The anatomy of a DQG certificate for NF⁺ at 1.7 Å, (7e, 6o)

The bond is stretched from 1.17 to 1.7 Å. H is the Coulomb Hamiltonian of 7 electrons in the 6 natural orbitals of a ²B₂ CASSCF/cc-pVTZ solution, with 4 inner orbitals (4 a₁) kept full. This finite model is defined by its integrals in double precision, and its lower bounds say nothing about the continuum.

Orbitals (C2v labels; main atomic weights):
1 (b₂): F 2pπ
2 (a₁): σ; F 2p 69%, N 2p 28%
3 (b₁): π; F 2p 75%, N 2p 25%
4 (b₂): N 2pπ
5 (b₁): π*; N 2p 74%, F 2p 24%
6 (a₁): σ*; N 2p 68%, F 2p 26%

The determinant Φ with occupations |222100⟩ and unpaired spins up lies at −153.1473 hartree. E is H's lowest doublet eigenvalue, in millihartree (mEh) from there, and −E will be called the correlation energy. Which spin and symmetry blocks of the D, Q and G conditions carry the lower bound, and which squares hold its slack?

Energy bounds are rounded outwards (lower ones down, upper ones up). The gaps and percentages that follow come from the printed numbers, except the channels' shares in Φ and Ψ, which are rounded to add up to 100%.

⟨H⟩ is linear in the one- and two-electron density matrices (the moments), so its minimum under conditions that every state obeys is a lower bound, here certified in interval arithmetic. The minimizing moments are called the optimum. With annihilators a, occupations n = a†a and their total N, ⟨B†B⟩ ≥ 0 for any linear combination B of monomials aa (D), a†a† (Q) or a†a (G). For aaa (T1) or a†aa (T2), the three-electron terms cancel in ⟨B†B + BB†⟩ ≥ 0. T2′ is ⟨B†B + CC†⟩ ≥ 0, where C is of type a†aa and B adds single annihilators to it. The moments are averaged over the doublet (Φ's and Ψ's below, too), and obey the sum rules ⟨S²⟩ = 3/4 and ⟨X(N − 7)⟩ = 0 for X = 1 or a†a. So the 7 electrons form 15/2 singlet and 27/2 triplet pairs, and the 5 holes 4 and 6. The singlet operators are P(p,q) = (a_p↑a_q↓ + a_q↑a_p↓)/√2, P(p,p) = a_p↑a_p↓ and C(p,q) = (a†_p↑a_q↑ + a†_p↓a_q↓)/√2, and the triplets are represented by R(p,q) = a_p↑a_q↑ and M(p,q) = a†_p↑a_q↓. Each condition thus splits into a singlet and a triplet channel, which are matrices with a row for each operator.

Full CI (54 ²B₂ functions) gives a state Ψ with the leading weights |222100⟩ 0.767, |220120⟩ 0.067, |221110⟩ 0.052, |211111⟩ 0.051, |202102⟩ 0.024, |212101⟩ 0.012 and occupations 1.984, 1.869, 1.728, 1.013, 0.273, 0.132. Another doublet lies only about 25 mEh higher, so an optimum may resemble a mixture of states more than Ψ. Ψ proves E ≤ −219.51 and is numerically exact, so a lower bound's gap to that is its own slack. DQG gives E ≥ −249.3 in 0.06 s, a gap of 29.79 mEh, or 14% of the correlation energy.

The multipliers found write H − L = Σ w B†B, with L the bound and w ≥ 0 in mEh, up to the sum rules and the spin average. So in Φ the squares add up to −L = 249.3 mEh. These are the largest, with the leading terms of each normalized B (all such details are uncertified).
block | terms of B that annihilate Φ | its other terms | w | ⟨B†B⟩ in Φ | product
G singlet A₁ | 0.56 C(2,6) + 0.40 C(3,5) − 0.26 C(5,5) + … | −0.47 C(4,4) + 0.27 C(5,3) + 0.21 C(6,2) + 0.21 C(1,1) − 0.09 C(4,1) + … | 1493 | 0.13 | 194
G triplet A₁ | 0.79 M(2,6) + 0.36 M(6,6) − 0.28 M(1,4) + … | −0.19 M(6,2) − 0.09 M(5,3) + 0.09 M(4,4) + … | 261 | 0.049 | 12.8
Q singlet A₁ | 0.75 P†(1,1) + 0.47 P†(3,3) + 0.34 P†(3,5) + … | 0.14 P†(5,5) + 0.08 P†(6,6) | 304 | 0.027 | 8.21
Q singlet A₁ | 0.64 P†(3,3) − 0.62 P†(1,1) + 0.41 P†(3,5) + … | 0.17 P†(5,5) + … | 185 | 0.030 | 5.55
That is 88% of the sum.

In Ψ they add up to the gap, and the bound would be exact if every B annihilated Ψ. These are the largest there.
block | terms of B that annihilate Φ | its other terms | w | ⟨B†B⟩ in Ψ | product
G singlet A₁ | 0.56 C(2,6) + 0.40 C(3,5) − 0.26 C(5,5) + … | −0.47 C(4,4) + 0.27 C(5,3) + 0.21 C(6,2) + 0.21 C(1,1) − 0.09 C(4,1) + … | 1493 | 0.012 | 17.9
G triplet A₁ | 0.79 M(2,6) + 0.36 M(6,6) − 0.28 M(1,4) + … | −0.19 M(6,2) − 0.09 M(5,3) + 0.09 M(4,4) + … | 261 | 0.0056 | 1.46
D singlet A₁ | 0.74 P(4,4) + 0.46 P(5,5) + 0.33 P(6,6) + … | 0.13 P(3,3) + 0.10 P(2,2) + 0.04 P(1,4) + … | 132 | 0.0077 | 1.02
Q triplet A₁ | 0.91 R†(2,6) + 0.38 R†(3,5) − 0.17 R†(1,4) | none above 0.01 | 186 | 0.0053 | 0.986
That is 72% of the sum.

Each channel's share of those two sums, over all its squares before rounding, and the bound without it:
channel | rows | in Φ | in Ψ | E ≥ without it | factor on the gap
D singlet | 21 | 3% | 9% | −262.3 | ×1.44
D triplet | 15 | < 1% | < 1% | −249.3 | ×1.00
Q singlet | 21 | 8% | 4% | −286.5 | ×2.25
Q triplet | 15 | 1% | 6% | −253.9 | ×1.15
G singlet | 36 | 82% | 74% | −1158 | ×31.5
G triplet | 36 | 6% | 7% | −257.6 | ×1.28

Without the G singlet, the optimum violates G, for example on orbitals 5 [π*] and 6 [σ*]. Take B₁ = a†₆↑a₅↑ and B₂ = a†₆↓a₅↓.
rounded mean of | Ψ | optimum
B₁†B₁ = n₅↑(1−n₆↑) = n₅↑ − n₅↑n₆↑ | 0.122 | 0.005
B₂†B₂ = n₅↓(1−n₆↓) = n₅↓ − n₅↓n₆↓ | 0.122 | 0.005
B₁†B₂ = a†₅↑a₆↑a†₆↓a₅↓ = −a†₅↑a†₆↓a₆↑a₅↓ | 0.012 | −0.132
In the last column the cross term's size exceeds the Cauchy–Schwarz limit √(0.005×0.005) = 0.005. For B = B₁ + B₂, ⟨B†B⟩ = 0.005 + 0.005 − 2×0.132 = −0.254, against 0.268 in Ψ.

Without the Q singlet, the optimum violates Q, for example on orbital 1 [F 2pπ]. For B = a†₁↑a†₁↓, B†B = (1−n₁↑)(1−n₁↓) = 1 − n₁↑ − n₁↓ + n₁↑n₁↓ has the rounded mean 0.000 in Ψ, but −0.079 in that optimum.

Without the D singlet, the optimum violates D, for example on orbital 4 [N 2pπ]. For B = a₄↓a₄↑, B†B = n₄↑n₄↓ has the mean 0.014 in Ψ, but −0.056 in that optimum.

Without the G triplet, the optimum violates G, for example on orbitals 2 [σ] and 6 [σ*]. Take B₁ = a†₂↑a₂↓ and B₂ = a†₆↑a₆↓.
rounded mean of | Ψ | optimum
B₁†B₁ = (1−n₂↑)n₂↓ = n₂↓ − n₂↑n₂↓ | 0.037 | 0.017
B₂†B₂ = (1−n₆↑)n₆↓ = n₆↓ − n₆↑n₆↓ | 0.037 | 0.007
B₁†B₂ = a†₂↓a₂↑a†₆↑a₆↓ = a†₂↓a†₆↑a₆↓a₂↑ | −0.028 | −0.041
In the last column the cross term's size exceeds the Cauchy–Schwarz limit √(0.017×0.007) = 0.011. For B = B₁ + B₂, ⟨B†B⟩ = 0.017 + 0.007 − 2×0.041 = −0.058, against 0.018 in Ψ.

Without the Q triplet, the optimum violates Q, for example on orbitals 1 [F 2pπ] and 3 [π]. For B = a†₁↑a†₃↑, B†B = (1−n₁↑)(1−n₃↑) = 1 − n₁↑ − n₃↑ + n₁↑n₃↑ has the mean 0.002 in Ψ, but −0.014 in that optimum.

Dropping a single symmetry block of G gives these lower bounds, and factors on the gap.
symmetry | rows | singlet | triplet
A₁ | 12 | −1156 (×31.4) | −257.6 (×1.28)
A₂ | 8 | −250.5 (×1.04) | −249.3 (×1.00)
B₁ | 8 | −254.4 (×1.17) | −249.4 (×1.00)
B₂ | 8 | −251.8 (×1.08) | −249.4 (×1.00)

Adding three-index channels to DQG, one at a time:
added | rows | E ≥ | gap closed | seconds
T1 doublet | 70 | −241.0 | 28% | 0.09
T1 quartet | 20 | −249.1 | 0.7% | 0.07
T2′ doublet | 222 | −231.50 | 60% | 0.2
T2′ quartet | 90 | −243.3 | 20% | 0.1
all four | 402 | −230.70 | 62% | 0.4